Landau levels with both Rashba and Dresselhaus coupling

An electron in the continuum plane has H = ½π² + 0.4(σ_xπ_y − σ_yπ_x) + 0.8(σ_xπ_x − σ_yπ_y), with π = p + ½(−y, x) for a field B = 1, Pauli matrices σ and ħ = m = e = 1. With n the Landau index, the parity (−1)ⁿσ_z is conserved. Enclose E, the third Landau level of parity +1.

Bounds, including intermediate ones, are rounded outwards (lower ones down, upper ones up). Relative gaps and percentages come from the printed numbers.

The state (n, σ_z) has energy (n + ½). The Rashba term joins (n, ↑) to (n + 1, ↓), with the squared element 2·1·0.4²(n + 1) = 0.32(n + 1). The Dresselhaus term joins (n, ↓) to (n + 1, ↑), with 1.28(n + 1). The sector is a chain with energies aᵢ and bonds bᵢ from i to i + 1:
i | n, spin | aᵢ | bᵢ²
0 | 0, ↑ | 0.5 | 0.32
1 | 1, ↓ | 1.5 | 2.56
2 | 2, ↑ | 2.5 | 0.96
3 | 3, ↓ | 3.5 | 5.12
4 | 4, ↑ | 4.5 | 1.6
5 | 5, ↓ | 5.5 | 7.68
6 | 6, ↑ | 6.5 | 2.24
7 | 7, ↓ | 7.5 | 10.24
8 | 8, ↑ | 8.5 | 2.88
9 | 9, ↓ | 9.5 | 12.8
10 | 10, ↑ | 10.5 | 3.52
11 | 11, ↓ | 11.5 | 15.36
12 | 12, ↑ | 12.5 | 4.16
13 | 13, ↓ | 13.5 | 17.92

Cutting the chain gives upper bounds. For lower bounds, Cauchy–Schwarz trades each bond b of the tail for shifts −w and −b²/w of its two sites. If the tail then stays above ε, there are at most as many levels below ε as negative pivots dᵢ = aᵢ − ε − bᵢ²/dᵢ₊₁.

Keep 6 sites, with w alternating between 1.8 and 0.54 from b₅ on. Site 6 becomes 6.5 − 0.54 − 7.68/1.8 ≥ 1.69, and site 7 becomes 7.5 − 1.8 − 2.24/0.54 ≥ 1.55. Every two sites these rise by 0.58 and 0.81. At ε = 1.46:
  d₅ = 4.04 − 1.8 ≈ 2.24
  d₄ = 3.04 − 1.6/2.24 ≈ 2.325714
  d₃ = 2.04 − 5.12/2.325714 ≈ −0.16147
  d₂ = 1.04 + 0.96/0.16147 ≈ 6.985
  d₁ = 0.04 − 2.56/6.985 ≈ −0.3265
  d₀ = −0.96 + 0.32/0.3265 ≈ 0.020
With two negative pivots, E ≥ 1.46. The plain cut at ε = 1.57 has
  d₅ = 3.93
  d₄ = 2.93 − 1.6/3.93 ≈ 2.522875
  d₃ = 1.93 − 5.12/2.522875 ≈ −0.09943
  d₂ = 0.93 + 0.96/0.09943 ≈ 10.585
  d₁ = −0.07 − 2.56/10.585 ≈ −0.3119
  d₀ = −1.07 + 0.32/0.3119 ≈ −0.044
With three negative pivots, E ≤ 1.57.

Keep 12 sites, with w alternating between 1.5 and 0.4 from b₁₁ on. Site 12 becomes 12.5 − 0.4 − 15.36/1.5 ≥ 1.86000000, and site 13 becomes 13.5 − 1.5 − 4.16/0.4 ≥ 1.60000000. Every two sites these rise by 0.29 and 0.40. At ε = 1.47134792:
  d₁₁ = 10.02865208 − 1.5 ≈ 8.528652
  d₁₀ = 9.02865208 − 3.52/8.528652 ≈ 8.6159257
  d₉ = 8.02865208 − 12.8/8.6159257 ≈ 6.5430311
  d₈ = 7.02865208 − 2.88/6.5430311 ≈ 6.58848911
  d₇ = 6.02865208 − 10.24/6.58848911 ≈ 4.474426243
  d₆ = 5.02865208 − 2.24/4.474426243 ≈ 4.528029234
  d₅ = 4.02865208 − 7.68/4.528029234 ≈ 2.3325499563
  d₄ = 3.02865208 − 1.6/2.3325499563 ≈ 2.34270750004
  d₃ = 2.02865208 − 5.12/2.34270750004 ≈ −0.1568533661
  d₂ = 1.02865208 + 0.96/0.1568533661 ≈ 7.14901802
  d₁ = 0.02865208 − 2.56/7.14901802 ≈ −0.329439058
  d₀ = −0.97134792 + 0.32/0.329439058 ≈ 0.00000017
With two negative pivots, E ≥ 1.47134792. The plain cut at ε = 1.47134857 has
  d₁₁ = 10.02865143
  d₁₀ = 9.02865143 − 3.52/10.02865 ≈ 8.677657
  d₉ = 8.02865143 − 12.8/8.677657 ≈ 6.5535989
  d₈ = 7.02865143 − 2.88/6.5535989 ≈ 6.58919823
  d₇ = 6.02865143 − 10.24/6.58919823 ≈ 4.47459286
  d₆ = 5.02865143 − 2.24/4.47459286 ≈ 4.528047225
  d₅ = 4.02865143 − 7.68/4.528047225 ≈ 2.332556045
  d₄ = 3.02865143 − 1.6/2.332556045 ≈ 2.342708641
  d₃ = 2.02865143 − 5.12/2.342708641 ≈ −0.156852952
  d₂ = 1.02865143 + 0.96/0.156852952 ≈ 7.14903353
  d₁ = 0.02865143 − 2.56/7.14903353 ≈ −0.3294389313
  d₀ = −0.97134857 + 0.32/0.3294389313 ≈ −0.00000011
With three negative pivots, E ≤ 1.47134857.

In exact arithmetic, with gaps relative to the cyclotron energy 1:
sites | first w | lower | upper | relative gap | seconds
3 | 1.1 | 0.7 | 3.8 | 3.1 | 0.02
4 | 2.4 | 1.3 | 3.0 | 1.7 | 0.03
5 | 0.73 | 1.45 | 1.70 | 0.25 | 0.04
6 | 1.8 | 1.46 | 1.57 | 0.11 | 0.03
8 | 1.6 | 1.4711 | 1.4756 | 0.0045 | 0.03
10 | 1.5 | 1.471347 | 1.471420 | 7.3e-5 | 0.04
12 | 1.5 | 1.47134792 | 1.47134857 | 6.5e-7 | 0.05
15 | 0.4 | 1.47134795760 | 1.47134795772 | 1.2e-10 | 0.04

The eigenstate's weights on sites 0 to 11 are about 0.0572, 0.1686, 0.0084, 0.3294, 0.3074, 0.0904, 0.0338, 0.0038, 8.9e-4, 6.0e-5, 1.0e-5 and 4.9e-7 (uncertified). They give ⟨σ_z⟩ ≈ −0.185. Second-order perturbation theory from site 2 gives 2.5 + 2.56/1 − 0.96/1 ≈ 4.100, which is above the best upper bound by 263% of 1.

The first three levels of each parity:
parity | level | lower | upper
+1 | 1 | −0.13970 | −0.13969
+1 | 2 | 0.69524 | 0.69525
+1 | 3 | 1.47134 | 1.47135
−1 | 1 | −0.35686 | −0.35685
−1 | 2 | 0.70229 | 0.70230
−1 | 3 | 1.97551 | 1.97552
The ground level has parity −1, and the first gap lies between 0.21715 and 0.21717.